Beyond T2 with three-electron density matrices: HNOH⁻, (6e, 6o)

The model geometry is C1, with these bond lengths in Å: N–O 1.51; N–H1 1.05; O–H2 0.96. Angles: H1–N–O 99°, H2–O–N 101°. Dihedral: H1–N–O–H2 −101°. H is the Coulomb Hamiltonian of 6 electrons in the 6 natural orbitals of a singlet CASSCF/def2-SVP solution, with 6 inner orbitals kept full. This finite model is defined by its integrals in double precision, and its lower bounds say nothing about the continuum.

Orbitals (main atomic weights):
1: σ(O–H2); O 2p 60%, H2 1s 30%
2: σ(N–H1); N 2p 52%, H1 1s 40%
3: σ(N–O); O 2p 59%, N 2p 35%
4: σ*(N–O); N 2p 52%, O 2p 27%
5: σ*(N–H1); H1 1s 44%, N 2p 33%
6: σ*(O–H2); H2 1s 52%, O 2p 23%

The determinant Φ with occupations |222000⟩ lies at −130.1925 hartree. E is H's lowest singlet eigenvalue, in millihartree (mEh) from there, and −E will be called the correlation energy. How much of the gap that the two-electron conditions leave do the four three-electron conditions close, and which of them matter?

Energy bounds are rounded outwards (lower ones down, upper ones up). The gaps and percentages that follow come from the printed numbers.

⟨H⟩ is linear in the one- and two-electron density matrices (the moments), so its minimum under conditions that every state obeys is a lower bound, here certified in interval arithmetic. The minimizing moments are called the optimum. With annihilators a, occupations n = a†a and their total N, ⟨B†B⟩ ≥ 0 for any linear combination B of monomials aa (D), a†a† (Q) or a†a (G). For aaa (T1) or a†aa (T2), the three-electron terms cancel in ⟨B†B + BB†⟩ ≥ 0. The moments are spin-invariant, and obey the sum rules ⟨X(N − 6)⟩ = ⟨XS_z⟩ = 0 for X = 1 or a†a.

Full CI (175 singlet functions) gives a state Ψ with the leading weights |222000⟩ 0.954, |220200⟩ 0.015, |202020⟩ 0.0077, |022002⟩ 0.0068, |121101⟩ 0.0037, |202011⟩ 0.0016. Ψ proves E ≤ −87.2476 and is numerically exact, so a lower bound's gap to that is its own slack. With two-electron moments alone:
conditions | E ≥ | gap | gap over −E | seconds
DQG | −91.14 | 3.8924 | 4.5% | 0.2
DQG+T1 | −88.219 | 0.9714 | 1.1% | 0.3
DQG+T1+T2 | −87.4360 | 0.1884 | 0.22% | 1.6

T1 and T2 each ask only that a sum of two squares be positive. With three-electron moments as further unknowns, each square can be held positive alone: ⟨B†B⟩ ≥ 0 for B of type aaa (D3) and a†a†a† (Q3), which add up to T1, and a†aa (E3) and a†a†a (F3), which add up to T2. The sum rules, now also with X = a†a†aa, tie the 20 electron triples to the 15 pairs. The unknowns grow from 372 to 3,067, and the new conditions are matrices of these sizes.
operators | size
D3, Q3, spin 1/2 | 70
D3, Q3, spin 3/2 | 20
E3, F3, spin 1/2 | 216
E3, F3, spin 3/2 | 90

Each line below adds some of them to DQG+T1+T2. An eigenvalue is the least value of a condition's mean square over B with coefficients of norm 1, and the last column has those below −10⁻⁵ of the conditions left out, at the optimum found. That optimum is uncertified. Its three-electron moments do not enter ⟨H⟩ and need not be unique, so one violated inequality can sometimes be mended at no cost, even where the whole condition cannot.
added | E ≥ | gap over −E | share of the DQG+T1+T2 gap closed | seconds | eigenvalues
D3 and Q3 | −87.4360 | 0.22% | 0% | 22 | E3 −0.0015, F3 −0.0016
E3 | −87.2511 | 0.0040% | 98% | 25 | Q3 −0.00027, F3 −0.00035
F3 | −87.2507 | 0.0036% | 98% | 26 | D3 −0.00040, E3 −0.00054
E3 and F3 | −87.2487 | 0.0013% | 99.4% | 31 | –
all four | −87.2486 | 0.0011% | 99.5% | 32 | –

With D3 and Q3, the optimum violates F3, for example on orbitals 2 [σ(N–H1)], 3 [σ(N–O)] and 4 [σ*(N–O)]. Take B₁ = a†₂↑a†₄↑a₃↓ and B₂ = a†₂↑a†₃↑a₄↓.
rounded mean of | Ψ | optimum
B₁†B₁ = (1−n₂↑)n₃↓(1−n₄↑) = n₃↓ − n₂↑n₃↓ − n₃↓n₄↑ + n₂↑n₃↓n₄↑ | 0.01105 | 0.01103
B₂†B₂ = (1−n₂↑)(1−n₃↑)n₄↓ | 0.00026 | 0.00019
B₁†B₂ = −(1−n₂↑)a†₃↑a†₃↓a₄↓a₄↑ | 0.00156 | 0.00167
In the last column the cross term's size exceeds the Cauchy–Schwarz limit √(0.01103×0.00019) = 0.00145. For B = B₁ − 6B₂, ⟨B†B⟩ = 0.01103 + 36×0.00019 − 12×0.00167 = −0.00217, against 0.00169 in Ψ. T2 lets this pass, because the optimum's ⟨BB†⟩ is about 33, which makes up for it. Imposing this 2×2 block alone gains next to nothing.

The optima can be compared with Ψ. In this selection, n with no arrow counts both spins, and S is an orbital's spin.
rounded mean of | Ψ | all four | DQG+T1+T2 | DQG
n₁ | 1.974 | 1.974 | 1.974 | 1.972
n₂ | 1.973 | 1.973 | 1.973 | 1.971
n₃ | 1.958 | 1.958 | 1.958 | 1.956
n₄ | 0.042 | 0.042 | 0.042 | 0.044
n₅, n₆ | 0.026 | 0.026 | 0.026 | 0.028
a†₄↑a†₄↓a₃↓a₃↑ | −0.124 | −0.124 | −0.124 | −0.129
a†₅↑a†₅↓a₂↓a₂↑ | −0.089 | −0.089 | −0.089 | −0.091
a†₆↑a†₆↓a₁↓a₁↑ | −0.084 | −0.084 | −0.084 | −0.089
S₃·S₄ | −0.004 | −0.004 | −0.004 | −0.004

So −87.2486 ≤ E ≤ −87.2476. The three-electron conditions divide the gap by about 0.1884/0.0010 = 188, for 20 times the run time.